Rydberg blockade on a cube, at detuning Δ = 1.5

Among 8 atoms, the blockaded pairs are 1–2, 1–4, 1–6, 2–3, 2–7, 3–4, 3–8, 4–5, 5–6, 5–8, 6–7, 7–8. No such pair may be doubly excited. In units of half the Rabi frequency, H = −Σ σˣᵢ − Δk on the allowed configurations, where k counts excited atoms and Δ = 1.5. Bound the lowest energy E₀.

Bounds, including those on Hψ/ψ, ⟨k⟩ and the cliques' levels, are rounded outwards (lower ones down, upper ones up). Widths come from the printed bounds.

Keeping the blockade only inside the cliques {1,2}, {3,8}, {4,5}, {6,7} enlarges the space, which can only lower the energy. Each clique is then a superatom whose drive grows as √size, with lowest level −(1.5 + √(2.25 + 4×2))/2 > −2.351, so E₀ ≥ −4×2.351 = −9.404.

Off-diagonal elements are ≤ 0, so E₀ ≥ min Hψ/ψ for any ψ > 0 (Barta). The N(k) configurations with k excitations leave at most F(k) atoms free to be excited. Take ψ = 1.17ᵏ. Then Hψ/ψ (last column) is lowest for an excited set that leaves the most free:
k | N | such a set | its free atoms | F | −k/1.17 − 1.5k − 1.17F ≥
0 | 1 | {} | {1…8} | 8 | −9.36
1 | 8 | {1} | {3,5,7,8} | 4 | −7.04
2 | 16 | {1,3} | {5,7} | 2 | −7.05
3 | 8 | {1,3,5} | {7} | 1 | −8.24
4 | 2 | {1,3,5,7} | {} | 0 | −9.42
So this ψ gives E₀ ≥ −9.42. From above, ψ = 2.2ᵏ weights the rows by N×4.84ᵏ ≈ 1, 38.7, 375, 907, 1098. The unrounded weights give ⟨k⟩ ≥ 3.265, so E₀ ≤ −(1.5 + 2/2.2)⟨k⟩ ≤ −7.86.

Now let ψ be any function of k. Barta gives E₀ ≥ −8.08 if every ratio r(k) = ψ(k+1)/ψ(k) has F(k)r(k) ≤ 8.08 − 1.5k − k/r(k−1). Rounding each down:
  r(0) = 8.08/8 → 1.01
  r(1) = (8.08 − 1.5 − 1/1.01)/4 → 1.397
  r(2) = (8.08 − 3 − 2/1.397)/2 → 1.824
  r(3) = (8.08 − 4.5 − 3/1.824)/1 → 1.935
and finally 8.08 − 6 − 4/1.935 ≈ 0.013 ≥ 0. This is a tridiagonal eigenproblem with squared off-diagonals (k+1)F(k) = 8, 8, 6, 4. Rayleigh's upper bound replaces F(k) by its mean (k+1)N(k+1)/N(k), giving 8, 2²×16/8 ≈ 8.00, 3²×8/16 ≈ 4.50, 4²×2/8 ≈ 4.00.

Barta's and Rayleigh's bounds, each optimized separately, with parameters counted after symmetry and widths relative to the 2.027634 that driving provably gains below −6:
  ψ(k), from the two tridiagonal eigenvalues (4 parameters): [−8.0750, −7.9088], 8.2%
  × a factor per free atom (5 parameters): [−8.027635, −8.027634], <0.001%
  eigenvector (all 35 configurations): [−8.027635, −8.027634]

Eigenvectors also give E₀ ≥ −7.2652 at Δ = 1.25 and −8.8311 at 1.75. By concavity in Δ, the ground state's ⟨k⟩ lies between 4(8.027634 − 7.2652) = 3.049736 and 4(8.8311 − 8.027634) = 3.213864. So a measurement finds one of the 2 maximum independent sets with probability ≥ ⟨k⟩ − 3 ≥ 0.049736 (numerically 0.39).